An electron in an island with two mirror planes and 9 facets

In nm, the crystal is cut out by z ≥ 0, x ≤ 5, x + z ≤ 8, y + z ≤ 9 and y + 2z ≤ 10, with their images under sign changes of x and y. Bound the lowest eigenvalue λ of the continuum −∇² with hard walls, and the confinement energy 38.1λ/m meV for an effective mass of m = 0.067 electron masses.

Bounds are rounded outwards (lower ones down, upper ones up). Gaps, percentages and energies in meV come from the printed bounds.

facet | copies | corners | area | distance from (0, 0, 5/2) | copies×area/distance
z = 0 | 1 | (−5, −9, 0), (5, −9, 0), (5, 9, 0), (−5, 9, 0) | 180 | 5/2 | 72
x = 5 | 2 | (5, −8, 1), (5, −9, 0), (5, 9, 0), (5, 8, 1), (5, 4, 3), (5, −4, 3) | 41 | 5 | 82/5
x + z = 8 | 2 | (5, −4, 3), (5, 4, 3), (3, 0, 5) | 8√2 | 11√2/4 | 64/11
y + z = 9 | 2 | (−5, 9, 0), (−5, 8, 1), (5, 8, 1), (5, 9, 0) | 10√2 | 13√2/4 | 80/13
y + 2z = 10 | 2 | (−3, 0, 5), (3, 0, 5), (5, 4, 3), (5, 8, 1), (−5, 8, 1), (−5, 4, 3) | 36√5 | √5 | 72

The volume is 150 + 410/3 + 88/3 + 130/3 + 120 = 1438/3, and a ball of that volume has a lower level (Faber–Krahn), so λ ≥ 0.4187. A trial state that is constant on scaled copies of the surface gives λ ≤ π²Σ(area/distance)/(3×volume) ≈ π²×172.37/(3×479.33), at most 1.184.

The section at height z has the area S = 180 − 20z for 0 ≤ z ≤ 1, 200 − 40z for 1 ≤ z ≤ 3 and 320 − 104z + 8z² for 3 ≤ z ≤ 5. By Faber–Krahn in the plane it costs at least V = (2.4048255…)²π/S, so the lowest level of −f″ + Vf is a lower bound. With each slab's least V, integrate −f″ + Vf = 0.602f downwards from f(5) = 0:

down to z | largest S | V ≥ | −f′/f
4.75 | 6.500 | 2.79 | 4.18
4.5 | 14.00 | 1.29 | 2.14
4.25 | 22.50 | 0.807 | 1.43
4 | 32.00 | 0.567 | 1.05
3.75 | 42.50 | 0.427 | 0.794
3.5 | 54.00 | 0.336 | 0.606
3.25 | 66.50 | 0.273 | 0.454
3 | 80.00 | 0.227 | 0.323
2.75 | 90.00 | 0.201 | 0.205
2.5 | 100.0 | 0.181 | 0.094
2.25 | 110.0 | 0.165 | −0.016
2 | 120.0 | 0.151 | −0.130
1.75 | 130.0 | 0.139 | −0.255
1.5 | 140.0 | 0.129 | −0.401
1.25 | 150.0 | 0.121 | −0.581
1 | 160.0 | 0.113 | −0.826
0.75 | 165.0 | 0.110 | −1.20
0.5 | 170.0 | 0.106 | −1.90
0.25 | 175.0 | 0.103 | −3.91
0 | 180.0 | 0.100 | −310

With no node, λ ≥ 0.602. Among states even under x → −x and y → −y, Liu's Crouzeix–Raviart bound (16964 faces) puts the first two levels above 0.683 and 1.24. Given the second, Lehmann–Goerisch turns each Ritz upper bound into a lower one, here with polynomials on 87 tetrahedra:

degree | functions | lower | upper | gap/upper | time
2 | 111 | 0.728 | 0.813 | 10% | 30 ms
3 | 378 | 0.7762 | 0.7806 | 0.56% | 60 ms
4 | 902 | 0.77864 | 0.77916 | 0.067% | 0.1 s
6 | 3069 | 0.778957 | 0.779016 | 0.0076% | 0.9 s

With 0.778957 ≤ λ ≤ 0.779016, the energy is 442.959 to 442.993 meV, of which Faber–Krahn proves 54% and the slices 77%. The lowest level that is odd under x → −x lies in [1.0911, 1.0932], by the same method, so it is 177.4 to 178.7 meV higher. The lowest level that is odd under y → −y lies in [1.2093, 1.2112], by the same method, so it is 244.6 to 245.8 meV higher.